Sums of squares for the Kitaev–Heisenberg chain

Each cell n ∈ ℤ has two spins ½, with Pauli matrices (Xₙ, Yₙ, Zₙ) and (X′ₙ, Y′ₙ, Z′ₙ), and

H = Σₙ [XₙX′ₙ + Y′ₙYₙ₊₁ + 2 (YₙY′ₙ + ZₙZ′ₙ + X′ₙXₙ₊₁ + Z′ₙZₙ₊₁)].

Bound the ground-state energy per cell, e, by writing H as a constant plus squares.

Bounds are rounded outwards (lower ones down, upper ones up), but values after ≈ are rounded to the nearest. Gaps come from the printed numbers.

Term by term, e ≥ −10. Anticommuting terms do better: (2Z₁Z′₁ + 2X′₁X₂)² = 8, (2Y₁Y′₁ + 2Z′₁Z₂)² = 8 and (X₁X′₁ + Y′₁Y₂)² = 2, so e ≥ −√8 − √8 − √2 ≥ −7.072.

A square A†A has a nonnegative mean, and a Pauli string's lies in [−1, 1]. Write ≃ for equality once summed over translates.
A = 10 + X₁X′₁ + 7Z₁Z′₁ + 3X′₁X₂ + 5Y′₁Y₂ − Z′₁Z₂ has A†A = 185 + 20X₁X′₁ − 14Y₁Y′₁ + 140Z₁Z′₁ + 70X′₁X₂ + 106Y′₁Y₂ − 50Z′₁Z₂ + 6X₁X₂ − 14Z₁Z₂.
B = 11 + 2X₁X′₁ + 5Y₁Y′₁ + Z₁Z′₁ + 2X′₁X₂ + 6Z′₁Z₂ has B†B = 191 + 34X₁X′₁ + 106Y₁Y′₁ + 2Z₁Z′₁ + 44X′₁X₂ − 24Y′₁Y₂ + 132Z′₁Z₂ + 8X₁X₂ + 12Z₁Z₂.
The summand of H is then ≃ (13/929) A†A + (19/929) B†B − 6034/929 + (23/929) X₁X′₁ + (26/929) Y₁Y′₁ + (112/929) X′₁X₂ + (7/929) Y′₁Y₂ − (230/929) X₁X₂ − (46/929) Z₁Z₂, so e ≥ −6478/929 ≈ −6.9731, after subtracting the sizes of the leftover strings.

A better choice:
C = 10 + 3X₁X′₁ + 4Y₁Y′₁ + X′₁X₂ + 6Z′₁Z₂ has C†C = 162 + 60X₁X′₁ + 80Y₁Y′₁ − 24Z₁Z′₁ + 20X′₁X₂ − 12Y′₁Y₂ + 120Z′₁Z₂ + 6X₁X₂.
D = 10 + Y₁Y′₁ + 6Z₁Z′₁ + 4X′₁X₂ + 3Y′₁Y₂ has D†D = 162 − 12X₁X′₁ + 20Y₁Y′₁ + 120Z₁Z′₁ + 80X′₁X₂ + 60Y′₁Y₂ − 24Z′₁Z₂ + 6Y₁Y₂.
E = X₁X′₁ − Y₁Y′₁ − X′₁X₂ + Y′₁Y₂ has E†E = 4 + 2Z₁Z′₁ + 2Z′₁Z₂ − 2X₁X₂ − 2Y₁Y₂.
The summand of H is then ≃ (1/51) C†C + (1/51) D†D + (1/17) E†E − 112/17 + (1/17) X₁X′₁ + (2/51) Y₁Y′₁ + (2/51) X′₁X₂ + (1/17) Y′₁Y₂, so e ≥ −112/17 − 1/17 − 2/51 − 2/51 − 1/17 = −346/51 ≈ −6.7843.

Matrix-product states of bond dimension χ give e ≤ −5.803 (χ = 2), −5.926 (χ = 4), −5.941 (χ = 8) and −5.942 (χ = 16 to 32). From its unrounded means, the best has ⟨C†C⟩ = 18.3, ⟨D†D⟩ = 18.3 and ⟨E†E⟩ = 0.60. With their weights these contribute 0.359 + 0.359 + 0.035 = 0.753 to its excess of about 0.842 over −346/51, and the leftover strings the rest. The best product state found has −4.000, which puts the correlation energy at about 1.942. Gaps to −5.942 below are fractions of that.

A semidefinite program finds the best squares built from all strings, of limited length, in a window of sites (ordered 1, 1′, 2, …), with leftover terms of H bounded by their size:

most factors | most sites spanned | window | strings | e ≥ | gap | time
1 | 1 | 4 | 13 | −10 | 209% | 0.02 s
1 | 1 | 12 | 37 | −10 | 209% | 0.02 s
2 | 2 | 4 | 40 | −6.691 | 39% | 0.03 s
2 | 2 | 10 | 112 | −6.117 | 9.0% | 0.1 s
2 | 3 | 6 | 100 | −6.274 | 17% | 0.08 s
3 | 3 | 4 | 112 | −6.691 | 39% | 0.06 s
3 | 3 | 6 | 208 | −6.257 | 16% | 0.2 s
2 | 3 | 10 | 184 | −6.107 | 8.5% | 0.6 s
3 | 3 | 8 | 304 | −6.116 | 9.0% | 2 s
3 | 4 | 6 | 397 | −6.257 | 16% | 0.8 s
4 | 4 | 6 | 640 | −6.257 | 16% | 3 s

So −6.107 ≤ e ≤ −5.942. The lower bound comes from the row (2, 3, 10), by a separate certificate that is not printed. The row (2, 2, 10) falls from −6.117 to −6.205 when the squares may not use Yₙ anywhere, −6.205 without Y′ₙ, −6.205 without Xₙ, −6.205 without X′ₙ, −6.152 without YₙZ′ₙ, −6.152 without ZₙY′ₙ, −6.142 without Zₙ and −6.142 without Z′ₙ. Other strings, which it uses no more than these, were not tested.

uncertified mean | best row's optimum | trial state
XₙX′ₙ | −0.560 | −0.550
Y′ₙYₙ₊₁ | −0.560 | −0.549
YₙY′ₙ | −0.562 | −0.552
ZₙZ′ₙ | −0.684 | −0.659
X′ₙXₙ₊₁ | −0.562 | −0.552
Z′ₙZₙ₊₁ | −0.684 | −0.659
XₙXₙ₊₁ | 0.214 | 0.192
YₙYₙ₊₁ | 0.214 | 0.192